Casimir inequalities for a spin-½ Heisenberg strip with two sites, three triangles and one pentagon per cell

Each cell n ∈ ℤ has spins aₙ and bₙ of length ½ (ħ = 1), and

H = Σₙ [aₙ·bₙ + aₙ·aₙ₊₁ + aₙ·bₙ₊₁ + bₙ·aₙ₊₁ + bₙ·bₙ₊₂].

Bound the ground-state energy per cell, e, in exact rationals by adding angular momenta.

Bounds and percentage ranges are rounded outwards (lower ends down, upper ends up), but a fraction's decimal after ≈ is rounded to the nearest. The gap and percentages come from the printed bounds.

Averaged over n, let x = ⟨aₙ·bₙ⟩, y = ⟨aₙ·aₙ₊₁⟩, z = ⟨aₙ·bₙ₊₁ + bₙ·aₙ₊₁⟩/2 and u = ⟨bₙ·bₙ₊₂⟩, so that e = x + y + 2z + u. A block here is two groups of spins, with one coupling inside each and one between them. The pairs in a group of total length A add up to [A(A + 1) − Σs(s + 1)]/2, and groups of lengths A ≥ B have a scalar product in [−B(A + 1), AB]. A block's lowest level, averaged over its images under the lattice's symmetries, is a linear inequality on the means, and a linear program combines these.

Single bonds give x ≥ −3/4, y ≥ −3/4, z ≥ −3/4 and u ≥ −3/4, so e ≥ −3/4 − 3/4 − 3/2 − 3/4 = −15/4 = −3.75.

Blocks of three spins:
- (a₁ + b₁ + a₂)² ≥ 3/4 (spin ½ or more) puts its three pairs' sum at or above (3/4 − 3×3/4)/2, so x + y + z ≥ −3/4 (the last optimum had −9/4).
- (b₁ + a₂ + b₃)² ≥ 3/4 (spin ½ or more) puts its three pairs' sum at or above (3/4 − 3×3/4)/2, so 2z + u ≥ −3/4 (was −9/4).
- b₃·(b₁ + b₅) ≥ −½×(1 + 1), so u ≥ −1/2 (was −3/4).
Then e = (x + y + z) + (1/2)(2z + u) + (1/2)u ≥ −3/4 − 3/8 − 1/4 = −11/8 = −1.375. An optimal point is x = −1/2, y = −1/8, z = −1/8, u = −1/2. Such blocks of four, five or six gain nothing in x, y, z and u alone.

Bring in the uncoupled p = ⟨aₙ·bₙ₊₂ + bₙ·aₙ₊₂⟩/2 and q = ⟨aₙ·bₙ₊₃ + bₙ·aₙ₊₃⟩/2, which must cancel in the end:
- With a₃ + b₃ of length 0 or 1, (a₃ + b₃)·(b₁ + a₂ + a₄ + b₅) + 3 a₃·b₃ is at least 0 − 9/4 = −9/4 or −3 + 3/4 = −9/4, so 3x + 2y + 2z + 2u + 2p ≥ −9/4.
- With a₂ + b₃ of length 0 or 1, 2 (a₂ + b₃)·(b₁ + a₃ + b₅) + 5 a₂·b₃ is at least 0 − 15/4 = −15/4 or −5 + 5/4 = −15/4, so 2x + 2y + 7z + 4u + 2q ≥ −15/4.
- With a₃ + a₄ of length 0 or 1, −2 b₁·(a₃ + a₄) + a₃·a₄ is at least 0 − 3/4 = −3/4 or −1 + 1/4 = −3/4, so y − 2p − 2q ≥ −3/4.
Then e = (3/8)(x + y + z) + (1/8)(3x + 2y + 2z + 2u + 2p) + (1/8)(2x + 2y + 7z + 4u + 2q) + (1/8)(y − 2p − 2q) + (1/4)(2z + u) ≥ −9/32 − 9/32 − 15/32 − 3/32 − 3/16 = −21/16 = −1.3125. An optimal point is x = −3/16, y = −3/8, z = −3/16, u = −3/8, p = 3/32, q = 3/32.

Bring in the uncoupled r = ⟨aₙ·aₙ₊₂⟩ and t = ⟨bₙ·bₙ₊₄⟩, which must cancel in the end:
- With b₁ + a₂ + a₃ + a₄ + b₅ of length ½, 3/2 or 5/2, 3 b₃·(b₁ + a₂ + a₃ + a₄ + b₅) + b₁·a₂ + b₁·a₃ + b₁·a₄ + b₁·b₅ + a₂·a₃ + a₂·a₄ + a₂·b₅ + a₃·a₄ + a₃·b₅ + a₄·b₅ is at least −9/4 − 3/2 = −15/4, −15/4 + 0 = −15/4 or −21/4 + 5/2 = −11/4, so 3x + 2y + 8z + 6u + 2p + 2q + r + t ≥ −15/4.
- With a₁ + b₁ + a₃ + b₃ of length 0, 1 or 2, 4 a₂·(a₁ + b₁ + a₃ + b₃) + a₁·b₁ + a₁·a₃ + a₁·b₃ + b₁·a₃ + b₁·b₃ + a₃·b₃ is at least 0 − 3/2 = −3/2, −4 − 1/2 = −9/2 or −6 + 3/2 = −9/2, so 2x + 8y + 8z + u + 2p + r ≥ −9/2.
- With a₁ + b₁ of length 0 or 1, −2 a₃·(a₁ + b₁) + a₁·b₁ is at least 0 − 3/4 = −3/4 or −1 + 1/4 = −3/4, so x − 2p − 2r ≥ −3/4.
- With b₁ + a₂ + a₃ of length ½ or 3/2, −3 b₅·(b₁ + a₂ + a₃) + b₁·a₂ + b₁·a₃ + a₂·a₃ is at least −3/4 − 3/4 = −3/2 or −9/4 + 3/4 = −3/2, so y + z − 2p − 3q − 3t ≥ −3/2.
- With b₁ + a₂ of length 0 or 1, −2 a₄·(b₁ + a₂) + b₁·a₂ is at least 0 − 3/4 = −3/4 or −1 + 1/4 = −3/4, so z − 2q − 2r ≥ −3/4.
Then e = (185/427)(x + y + z) + (66/427)(3x + 2y + 8z + 6u + 2p + 2q + r + t) + (8/427)(2x + 8y + 8z + u + 2p + r) + (4/61)(x − 2p − 2r) + (22/427)(y + z − 2p − 3q − 3t) + (24/427)(y − 2p − 2q) + (23/427)(2z + u) + (9/427)(z − 2q − 2r) ≥ −555/1708 − 495/854 − 36/427 − 3/61 − 33/427 − 18/427 − 69/1708 − 27/1708 = −2073/1708 ≈ −1.2137. An optimal point is x = −90/427, y = −108/427, z = −489/1708, u = −303/1708, p = 489/3416, q = 45/427, r = 54/427, t = 51/427.

All two-group blocks of up to six among nine consecutive spins (ordered a₁, b₁, a₂, …), with 13 unknowns, give e ≥ −1.1586 from 10 inequalities, a separate certificate that is not printed. The uncoupled p, q, r and t were picked with hindsight, by trying subsets of the means in this program's certificate.

From above, take products of blocks in which two groups at full length are coupled to their least total spin. The projection theorem gives the moments, and a bond between blocks has their product. Periods of 1, 2, 3 and 4 cells were searched.
- Single spins, repeated every four cells: point a₁, a₃, b₃, b₄ up and b₁, a₂, b₂, a₄ down. Then x = (−2×1/4 + 2×1/4)/4 = 0, y = −1/4, z = (4×1/4 − 4×1/4)/8 = 0 and u = −1/4, so e ≤ −1/2 = −0.5.
- Pairs, repeated every cell: couple a₁ with b₁ to a singlet, so that ⟨a₁·b₁⟩ = −3/4. Then x = −3/4, y = 0, z = 0 and u = 0, so e ≤ −3/4 = −0.75.
- Up to four spins, repeated every two cells: couple a₁ + a₂ (spin 1) with b₁ + b₂ (spin 1) to a singlet, so that, for example, ⟨a₁·b₁⟩ = −1/2. Then x = −1/2, y = (1/4 + 0)/2 = 1/8, z = (−2×1/2 + 2×0)/4 = −1/4 and u = 0, so e ≤ −7/8 = −0.875.

Numerically, weighted clusters of 13 spins certify e ≥ −1.068 (2 s for the best cluster tried), and a matrix-product state of bond dimension 32 certifies e ≤ −1.013 (2 s). The gap between the rational bounds −1.1586 (from all two-group blocks) and −7/8 is 0.284, about 28% of |e| ≈ 1.013. By the numerical bounds, the rational lower bound's own error is 31 to 52% of that gap.

The matrix-product state has x = −0.1914, y = −0.2762, z = −0.1226, u = −0.3006, p = 0.1017, q = 0.0343, r = 0.0625 and t = 0.0822 (uncertified). Its excess over −2073/1708, which includes its own error, is the sum of each inequality's slack times its multiplier:

inequality | slack | multiplier | product
x + y + z ≥ −3/4 | 0.1598 | 185/427 | 0.0692
3x + 2y + 8z + 6u + 2p + 2q + r + t ≥ −15/4 | 0.2557 | 66/427 | 0.0395
2x + 8y + 8z + u + 2p + r ≥ −9/2 | 0.8921 | 8/427 | 0.0167
x − 2p − 2r ≥ −3/4 | 0.2302 | 4/61 | 0.0151
y + z − 2p − 3q − 3t ≥ −3/2 | 0.5483 | 22/427 | 0.0282
y − 2p − 2q ≥ −3/4 | 0.2018 | 24/427 | 0.0113
2z + u ≥ −3/4 | 0.2042 | 23/427 | 0.0110
z − 2q − 2r ≥ −3/4 | 0.4338 | 9/427 | 0.0091

These products, from the rounded means, add up to 0.2001.

With coupling J on the u bonds, e = x + y + 2z + Ju. Keep to coupled pairs. Other blocks then matter too:
- b₂·(a₁ + a₃) ≥ −½×(1 + 1), so z ≥ −1/2.

J | optimal x, y, z, u | e ≥
0 to 1/2 | −1/4, 0, −1/2, 1/4 | −5/4 + (1/4)J
1/2 to 4 | −1/8, −1/2, −1/8, −1/2 | −7/8 − (1/2)J